Heat-bath dynamics of the paths of a 3-state Markov chain

A doubly infinite sequence of the letters a, b, c is a stationary Markov chain, whose transition matrix is [[2,1,1], [1,1,2], [0,3,1]]/4. At rate 1 each site is redrawn given all the others. Bound the generator's gap Δ in equilibrium.

All bounds are rounded outwards (lower ones down, upper ones up). The percentage width comes from the printed bounds, as does the percentage after “at least”, which is rounded down.

Minus the generator is H = Σhᵢ, with projectors hᵢ = 1 − (conditional average over site i). In each context, with a dot for that site, the odds of a:b:c are
4:1:0 in a·a
2:1:3 in a·b
2:2:1 in a·c
2:1:0 in b·a
1:1:6 in b·b
1:2:2 in b·c
0:1:1 in c·b
0:6:1 in c·c
Elsewhere its value is forced.
The moves connect all fillings of 2 or more sites, so only constants are invariant.

Path coupling gives Δ ≥ κ if a one-site difference between two copies always heals faster, by κ, than it spreads. The same update rule extends to forbidden configurations, so the copies may pass through those. The difference heals at rate 1, and spreads at the total variation by which it shifts a neighbour's law. When the site beyond is a, b, c, that is:
difference | left | right | worst total
a/b | 1/2, 3/4, 1/2 | 2/15, 1/4, 1/5 | 1
a/c | 2/5, 7/15, 1/7 | 4/5, 1/3, 16/35 | 19/15
b/c | 3/10, 7/20, 5/14 | 2/3, 3/8, 16/35 | 43/42
So κ = 1 − 19/15 = −4/15, which fails.

H² is H plus anticommutators, and only nearby ones can be negative. They obey {hᵢ,hⱼ} ≥ −c(hᵢ + hⱼ), with c the largest canonical correlation below 1 between the two sites, given the rest. The leading cases, one for each nonzero value:
context | joint weights | c²
a··a | [[8,2,0], [2,1,0], [0,3,0]] | 89/225
a··b | [[4,2,6], [1,1,6], [0,3,3]] | 3600x² − 785x + 32 = 0, x = 0.164
a··c | [[4,4,2], [1,2,2], [0,6,1]] | 13125x² − 3375x + 128 = 0, x = 0.211
b··a | [[4,1,0], [2,1,0], [0,6,0]] | 103/180
b··b | [[2,1,3], [1,1,6], [0,6,6]] | 2880x² − 793x + 32 = 0, x = 0.226
b··c | [[2,2,1], [1,2,2], [0,12,2]] | 2625x² − 875x + 32 = 0, x = 0.292
c··a | [[0,0,0], [2,1,0], [0,1,0]] | 2²/(3·1·2·2) = 1/3
c··b | [[0,0,0], [1,1,6], [0,1,1]] | 17/112
c··c | [[0,0,0], [3,6,6], [0,6,1]] | 47/245
So c ≤ 0.757: H² ≥ (1 − 2c)H has coefficient −0.514 and fails.

The transfer matrix on a, b, c is [[2,1,1], [1,1,2], [0,3,1]]/4. From (x − 1)(8x² − 1) = 0 its top eigenvalue is 1, with left vector (3, 6, 5) and right (1, 1, 1). So P(aa) = 3/28, P(ab) = 3/56, P(ac) = 3/56, P(ba) = 3/28, P(bb) = 3/28, P(bc) = 3/14, P(cb) = 15/56, P(cc) = 5/56.

Upper bounds. A test function Σₓe^(ikx)uₓ gives Δ ≤ f/S, its Dirichlet form over its variance, per site. Below, [w] is 1 where the string w occurs and 0 elsewhere. For u = [a] at k = 0, f sums probability × rate × |change|² over one direction of each move that contributes: a(b→a)a 3/224 × 4/5 × 1; a(b→a)b 3/224 × 1/3 × 1; a(b→a)c 3/112 × 2/5 × 1; a(c→a)b 9/224 × 1/3 × 1; a(c→a)c 3/224 × 2/5 × 1; b(b→a)a 3/112 × 2/3 × 1; b(b→a)b 3/112 × 1/8 × 1; b(b→a)c 3/56 × 1/5 × 1; b(c→a)b 9/56 × 1/8 × 1; b(c→a)c 3/56 × 1/5 × 1. S is the Fourier sum of the covariances at all distances. The best few distinct bounds from each length of string, with k the best multiple of π/2 or π/3 for each u:
u | mean | covariance at distance 0, 1, … | k | S | f | Δ ≤
[a] | 3/14 | 33/196, 3/49, 33/1568 | 0 | 489/1372 | 481/4480 | 0.302
[b] | 3/7 | 12/49, −15/196, 3/98 | π | 24/49 | 0.164 | 0.335
[a] − [c] | −1/7 | 27/49, 6/49, 27/392 | 0 | 339/343 | 0.362 | 0.367
[b] − [c] | 1/14 | 153/196, −57/196, 153/1568 | π | 327/196 | 0.532 | 0.319
[aa] | 3/28 | 75/784, 33/784, 3/196 | 0 | 1245/5488 | 53/560 | 0.418
[cb] | 15/56 | 615/3136, −225/3136, 45/1568 | π | 1335/3136 | 669/3136 | 223/445
[aaa] | 3/56 | 159/3136, 75/3136, 33/3136 | 0 | 0.1313 | 83/1120 | 0.565
[bcb] | 9/56 | 423/3136, −81/3136, 27/784 | π | 909/3136 | 2187/15680 | 243/505
Optimizing u on 2, 3, 4, 5, 6 sites (5, 13, 34, 89, 233 parameters, 0.2 s) gives Δ ≤ 0.289, 0.2778, 0.2770, 0.2768, 0.2768 at k = 0.

Lower bounds. Let εₘ be the least nonzero level of m consecutive terms with the worst fixed boundary. Terms more than 1 apart commute, so their products are ≥ 0, and ‖h‖ ≤ 1. Squaring the block and adding its translates, as Knabe did, then gives Δ ≥ (mεₘ − 1)/(m − 1). Gosset and Mozgunov's weights j(m + 1 − j) on the terms give (28/27)(ε₆ − 3/28) at m = 6. A semidefinite program also finds a γ for which H² − γH splits into positive m-term pieces and positive distant products, so Δ ≥ γ.
m | largest matrix | εₘ ≥ | that boundary | Knabe | Gosset–Mozgunov | unknowns in the program | γ | seconds
2 | 8 | 0.2435 | b…a | none | none | 16 | 0.184 | 0.03
3 | 21 | 0.2669 | c…a | none | none | 155 | 0.258 | 0.05
4 | 55 | 0.2549 | b…a | 0.00653 | 0.0653 | 1180 | 0.2721 | 0.6
5 | 144 | 0.2619 | c…a | 0.0773 | 0.130 | 8394 | 0.2753 | 99
6 | 377 | 0.2572 | b…a | 0.108 | 0.155 | – | not run | 0.4

So 0.2753 ≤ Δ ≤ 0.2768, a width of 0.54% of the upper bound. The level ε₆ ≤ 0.2573, with 3, 6, 12, 19, 35, 25% of its energy on successive terms, lies at least 6.5% below Δ: the ends put it inside the bulk gap.